Anticommuting sets for the transverse-field Ising model on an infinite chain of linked squares

Each site has a spin ½ with Pauli matrices X, Y, Z, and a string is a product of these. H is the sum of h over all shifts of the site numbers by multiples of 4. Enclose the ground-state energy per cell, e₀, for
  (a) h = 2Z₁Z₂ + 2Z₁Z₃ + Z₂Z₄ + Z₃Z₄ + 2Z₄Z₅ − 3X₁ − X₂ − X₃ − 3X₄
  (b) h = −4Z₁Z₂ − 4Z₁Z₃ − 4Z₂Z₄ − 4Z₃Z₄ − Z₄Z₅ − 3X₁ − 3X₂ − 3X₃ − 3X₄
  (c) h = 3Z₁Z₂ + 3Z₁Z₃ + 3Z₂Z₄ + 3Z₃Z₄ + 3Z₄Z₅ − 5X₁ − 2X₂ − 2X₃ − 3X₄

Bounds are rounded outwards (lower ones down, upper ones up). Percentages come from the rounded numbers as printed.

(a) Giving each term its own lowest eigenvalue, e₀ ≥ −16. After averaging the state over shifts, a string and its shifts have the same mean. These terms anticommute:
  Z₁Z₂ with X₁, X₂
  Z₁Z₃ with X₁, X₃
  Z₂Z₄ with X₂, X₄
  Z₃Z₄ with X₃, X₄
  Z₄Z₅ with X₄, X₅
A sum Σ aP of mutually anticommuting strings squares to Σ a², so it is at least −√(Σ a²). Splitting the terms into such groups,
  −3X₁ + 2Z₁Z₂ ≥ −√(9 + 4) = −√13
  −X₂ + Z₂Z₄ ≥ −√(1 + 1) = −√2
  −X₃ + 2Z₁Z₃ ≥ −√(1 + 4) = −√5
  −3X₄ + 2Z₄Z₅ ≥ −√(9 + 4) = −√13
  Z₃Z₄ ≥ −1
and e₀ ≥ −1 − √2 − √5 − 2√13 ≥ −11.8614.

Putting a = ⟨P⟩ gives Σ⟨P⟩² ≤ 1 on any such set. These inequalities can be added with weights, even where the sets overlap. The weighted sets
  2 × {Z₁Z₂, X₁}
  1 × {Z₁Z₃, X₁}
  1 × {Z₁Z₃, X₃}
  1 × {Z₂Z₄, X₂}
  1 × {Z₃Z₄, X₄}
  2 × {Z₄Z₅, X₄}
add up to 2⟨Z₁Z₂⟩² + 2⟨Z₁Z₃⟩² + ⟨Z₂Z₄⟩² + ⟨Z₃Z₄⟩² + 2⟨Z₄Z₅⟩² + 3⟨X₁⟩² + ⟨X₂⟩² + ⟨X₃⟩² + 3⟨X₄⟩² ≤ 8. By Cauchy–Schwarz, with each squared coupling divided by its coefficient in that sum,
  ⟨h⟩² ≤ 8·(4/2 + 4/2 + 1 + 1 + 4/2 + 9/3 + 1 + 1 + 9/3) = 128,
so e₀ ≥ −8√2 ≥ −11.3138.

For an upper bound, start from the uniform mixture with Z₁Z₂ = Z₁Z₃ = Z₃Z₄ = Z₄Z₅ = −1, repeated every four sites. With c = cos θ and s = sin θ, U = exp(iθG/2) has U†PU = cP + i·sPG if P anticommutes with G. Apply U, with all its repeats, in turn for
  G = Y₄Z₅, c₁ = 4/5, s₁ = 3/5
  G = Y₁Z₃, c₂ = 15/17, s₂ = 8/17
  G = Z₁Y₂, c₃ = 40/41, s₃ = 9/41
Only products of the fixed strings have nonzero means in the starting state, so ⟨Z₁Z₂⟩ = −c₂c₃ = −600/697, ⟨Z₁Z₃⟩ = −c₂ = −15/17, ⟨Z₂Z₄⟩ = −c₁c₃ = −32/41, ⟨Z₃Z₄⟩ = −c₁ = −4/5, ⟨Z₄Z₅⟩ = −c₁c₂ = −12/17, ⟨X₁⟩ = s₂c₃ = 320/697, ⟨X₂⟩ = c₂s₃ = 135/697, ⟨X₃⟩ = 0, ⟨X₄⟩ = s₁ = 3/5. This gives ⟨h⟩ = 2·(−600/697) + 2·(−15/17) − 32/41 − 4/5 + 2·(−12/17) − 3·(320/697) − 135/697 − 3·(3/5) ≤ −9.8496.

Hence −11.3138 ≤ e₀ ≤ −9.8496, a gap of 15% of the trial energy's depth below the spectrum's mean (at 0). A ring of 12 sites gives −9.984 (uncertified).

(b) Term by term, e₀ ≥ −29. Grouping the terms,
  −3X₁ − 4Z₁Z₂ ≥ −√(9 + 16) = −5
  −3X₂ − 4Z₂Z₄ ≥ −√(9 + 16) = −5
  −3X₃ − 4Z₁Z₃ ≥ −√(9 + 16) = −5
  −3X₄ − 4Z₃Z₄ ≥ −√(9 + 16) = −5
  −Z₄Z₅ ≥ −1
and e₀ ≥ −21.

The weighted sets
  4 × {Z₁Z₂, X₁}
  1 × {Z₁Z₃, X₁}
  3 × {Z₁Z₃, X₃}
  4 × {Z₂Z₄, X₂}
  1 × {Z₃Z₄, X₃}
  3 × {Z₃Z₄, X₄}
  1 × {Z₄Z₅, X₄}
add up to 4⟨Z₁Z₂⟩² + 4⟨Z₁Z₃⟩² + 4⟨Z₂Z₄⟩² + 4⟨Z₃Z₄⟩² + ⟨Z₄Z₅⟩² + 5⟨X₁⟩² + 4⟨X₂⟩² + 4⟨X₃⟩² + 4⟨X₄⟩² ≤ 17. By Cauchy–Schwarz,
  ⟨h⟩² ≤ 17·(16/4 + 16/4 + 16/4 + 16/4 + 1 + 9/5 + 9/4 + 9/4 + 9/4) = 8687/20,
so e₀ ≥ −20.8411.

For an upper bound, take these blocks side by side (unnormalized, with Z = 1 on ↑), repeated every four sites:
  5|↑⟩ + |↓⟩ on site 1, with ⟨X₁⟩ = 5/13, ⟨Z₁⟩ = 12/13
  5|↑⟩ + |↓⟩ on site 2, with ⟨X₂⟩ = 5/13, ⟨Z₂⟩ = 12/13
  5|↑⟩ + |↓⟩ on site 3, with ⟨X₃⟩ = 5/13, ⟨Z₃⟩ = 12/13
  5|↑⟩ + |↓⟩ on site 4, with ⟨X₄⟩ = 5/13, ⟨Z₄⟩ = 12/13
A term's mean is the product of its parts' means in the blocks. This gives ⟨h⟩ = −4·(12/13)·(12/13) − 4·(12/13)·(12/13) − 4·(12/13)·(12/13) − 4·(12/13)·(12/13) − (12/13)·(12/13) − 3·(5/13) − 3·(5/13) − 3·(5/13) − 3·(5/13) = −3228/169 ≤ −19.1005.

Hence −20.8411 ≤ e₀ ≤ −19.1005, a gap of 9.1% of the trial energy's depth below the spectrum's mean (at 0). A ring of 12 sites gives −19.201.

(c) Term by term, e₀ ≥ −27. Grouping the terms,
  −5X₁ + 3Z₁Z₂ ≥ −√(25 + 9) = −√34
  −2X₂ + 3Z₂Z₄ ≥ −√(4 + 9) = −√13
  −2X₃ + 3Z₁Z₃ ≥ −√(4 + 9) = −√13
  −3X₄ + 3Z₃Z₄ ≥ −√(9 + 9) = −3√2
  3Z₄Z₅ ≥ −3
and e₀ ≥ −3 − 3√2 − 2√13 − √34 ≥ −20.2847.

The weighted sets
  6 × {Z₁Z₂, X₁}
  6 × {Z₁Z₃, X₁}
  5 × {Z₂Z₄, X₂}
  1 × {Z₂Z₄, X₄}
  5 × {Z₃Z₄, X₃}
  1 × {Z₃Z₄, X₄}
  6 × {Z₄Z₅, X₄}
add up to 6⟨Z₁Z₂⟩² + 6⟨Z₁Z₃⟩² + 6⟨Z₂Z₄⟩² + 6⟨Z₃Z₄⟩² + 6⟨Z₄Z₅⟩² + 12⟨X₁⟩² + 5⟨X₂⟩² + 5⟨X₃⟩² + 8⟨X₄⟩² ≤ 30. By Cauchy–Schwarz,
  ⟨h⟩² ≤ 30·(9/6 + 9/6 + 9/6 + 9/6 + 9/6 + 25/12 + 4/5 + 4/5 + 9/8) = 1477/4,
so e₀ ≥ −√1477/2 ≥ −19.2159.

For an upper bound, start from the uniform mixture with Z₁Z₂ = Z₁Z₃ = Z₃Z₄ = Z₄Z₅ = −1, repeated every four sites. Apply U, with all its repeats, in turn for
  G = Y₁Z₂, c₁ = 15/17, s₁ = 8/17
  G = Z₃Y₄, c₂ = 24/25, s₂ = 7/25
  G = Y₃Z₄, c₃ = 24/25, s₃ = 7/25
Then ⟨Z₁Z₂⟩ = −c₁ = −15/17, ⟨Z₁Z₃⟩ = −c₁c₃ = −72/85, ⟨Z₂Z₄⟩ = −c₂ = −24/25, ⟨Z₃Z₄⟩ = −c₂c₃ = −576/625, ⟨Z₄Z₅⟩ = −c₁c₂ = −72/85, ⟨X₁⟩ = s₁ = 8/17, ⟨X₂⟩ = 0, ⟨X₃⟩ = c₂s₃ = 168/625, ⟨X₄⟩ = s₂c₃ = 168/625. This gives ⟨h⟩ = 3·(−15/17) + 3·(−72/85) + 3·(−24/25) + 3·(−576/625) + 3·(−72/85) − 5·(8/17) − 2·(168/625) − 3·(168/625) ≤ −17.0711.

Hence −19.2159 ≤ e₀ ≤ −17.0711, a gap of 13% of the trial energy's depth below the spectrum's mean (at 0). A ring of 12 sites, which the trial state does not fit, gives −16.710.